A particle in a floor plan of 13 rectangles

· · · A ·
· · B C ·
D E F G ·
H I J K L
· M · · ·

The columns are 4, 1, 2, 4 and 1 wide, and the rows, from the top, 2, 1, 3, 2 and 3 high. Bound the lowest eigenvalue λ of the continuum −∇² in the lettered region, with ψ = 0 on its walls. Then bound the probabilities of some well-occupied rectangles.

Bounds, including those on probabilities, are rounded outwards (lower ones down, upper ones up). Gaps and the probabilities' ranges come from the printed bounds.

Enlarging the region lowers λ, so the enclosing 12×11 box gives λ ≥ π²(1/144 + 1/121) ≥ 0.1501. Rounding it into a disc of the same area 74 also lowers it (Faber–Krahn), so λ ≥ 2.4048²π/74 ≥ 0.2455. Along a wall-to-wall chord of length ℓ, the kinetic energy is at least π²/ℓ² per unit probability. Summed over the axis-parallel chords through a point, 1/ℓ² is 1/144 + 1/64 = 13/576 in I and K; 1/121 + 1/64 = 185/7744 in E and G; 1/144 + 1/36 = 5/144 in J; 1/121 + 1/36 = 157/4356 in F; 1/64 + 1/36 = 25/576 in C; 1/144 + 1/25 = 169/3600 in H; and no less in A, B, D, L and M. So λ ≥ 13π²/576 ≥ 0.2227.

The inscribed 11×5 rectangle DEFGHIJK gives λ ≤ 146π²/3025 ≤ 0.4764. A better trial state mixes the normalized ground states of three rectangles, each extended by zero: u₁ on DEFGHIJK (11×5, level 0.4764), u₂ on BCFGJK (6×6, level 0.5484) and u₃ on ACGK (4×8, level 0.7711). Where they overlap, (∫uᵢuⱼ, ∫∇uᵢ·∇uⱼ) is (0.630, 0.225) for u₁u₂; (0.307, 0.0724) for u₁u₃; (0.722, 0.310) for u₂u₃. These are rounded to the safe side, and ψ = 10u₁ + 5u₂ + 2u₃ has ∫ψ² ≥ 218.72 and ∫|∇ψ|² ≤ 96.0304, so λ ≤ 0.4391.

Hersch's method gives each shared edge its own number p, and adds p∫ψ² over that edge to the energy on one side and −p∫ψ² on the other, which changes nothing in total. Each rectangle then separates into intervals with these Robin coefficients at their ends (∞ at walls), and λ is at least the lowest rectangle's level. The table gives each interval's two coefficients and its ground state, with rounded constants and coordinates measured within the rectangle, and adds up the exact levels, each rounded down.

rectangle | x ends: ground state | y ends: ground state | level ≥
A | (∞, ∞): sin(πx/4) | (−0.66, ∞): sinh(0.506(2−y)) | 0.616 − 0.256 = 0.360
B | (∞, −0.43): sin(0.320x) | (−0.91, ∞): sin(0.515(1−y)) | 0.102 + 0.265 = 0.367
C | (0.43, ∞): sin(0.557(4−x)) | (−0.36, 0.66): sin(0.238(1−y) + 0.35) | 0.310 + 0.056 = 0.366
D | (∞, −0.29): sinh(0.176x) | (0.2, ∞): sin(0.627(3−y)) | −0.031 + 0.392 = 0.361
E | (0.29, −0.28): sinh(0.266x + 1.6) | (0.29, ∞): sin(0.661(3−y)) | −0.071 + 0.437 = 0.366
F | (0.28, −0.04): cos(0.306x − 0.74) | (0.28, 0.91): sin(0.517(3−y) + 0.52) | 0.093 + 0.267 = 0.360
G | (0.04, ∞): sin(0.417(4−x)) | (0.3, 0.36): cos(0.433y − 0.61) | 0.173 + 0.187 = 0.360
H | (∞, −0.3): sinh(0.198x) | (∞, −0.2): sin(0.632y) | −0.040 + 0.399 = 0.359
I | (0.3, −0.07): cos(0.440x − 0.60) | (3.08, −0.29): sin(0.412y + 0.13) | 0.193 + 0.170 = 0.363
J | (0.07, 0.06): cos(0.252x − 0.27) | (∞, −0.28): sin(0.550y) | 0.063 + 0.302 = 0.365
K | (−0.06, 1.61): sin(0.297(4−x) + 0.18) | (∞, −0.3): sin(0.526y) | 0.088 + 0.277 = 0.365
L | (−1.61, ∞): sinh(1.44(1−x)) | (∞, ∞): sin(πy/2) | −2.069 + 2.467 = 0.398
M | (∞, ∞): sin(πx) | (∞, −3.08): sinh(3.08y) | 9.869 − 9.487 = 0.382

Hence λ ≥ 0.359, set by H. Subdividing tightens this. Each row below uses the optimal p on its grid for the lower bound, and Rayleigh–Ritz with piecewise biquadratic functions for the upper one. Graded parts grow as 1:3:5:… from both ends.

parts per side | numbers p | functions | lower | upper | gap/upper | time
1 | 16 | 33 | 0.362 | 0.389 | 6.9% | 10 ms
2 equal | 84 | 169 | 0.370 | 0.384 | 3.6% | 30 ms
4 equal | 376 | 753 | 0.3761 | 0.3824 | 1.6% | 60 ms
8 equal | 1584 | 3169 | 0.3790 | 0.3819 | 0.76% | 0.2 s
8 graded | 1584 | 3169 | 0.3801 | 0.3816 | 0.39% | 0.2 s
16 graded | 6496 | 12993 | 0.38110 | 0.38150 | 0.10% | 0.8 s

The certificate's 0.359 closes 83% of the gap between Faber–Krahn's 0.2455 and the upper bound 0.38150.

Add a potential ±v where the ground state has probability P. As a trial state it gives λ(±v) ≤ λ ± vP, so with λ ≤ 0.38150, Hersch's lower bounds on λ(+v) and λ(−v) confine P.

place | v | λ(+v) ≥ | λ(−v) ≥ | proved range of P | best trial state
G | 0.05 | 0.39741 | 0.36236 | 31.8% to 38.3% | 35.1%
F | 0.05 | 0.39316 | 0.36783 | 23.3% to 27.4% | 25.3%
K | 0.1 | 0.38803 | 0.37257 | 6.5% to 9.0% | 7.7%
J | 0.1 | 0.38775 | 0.37320 | 6.2% to 8.3% | 7.3%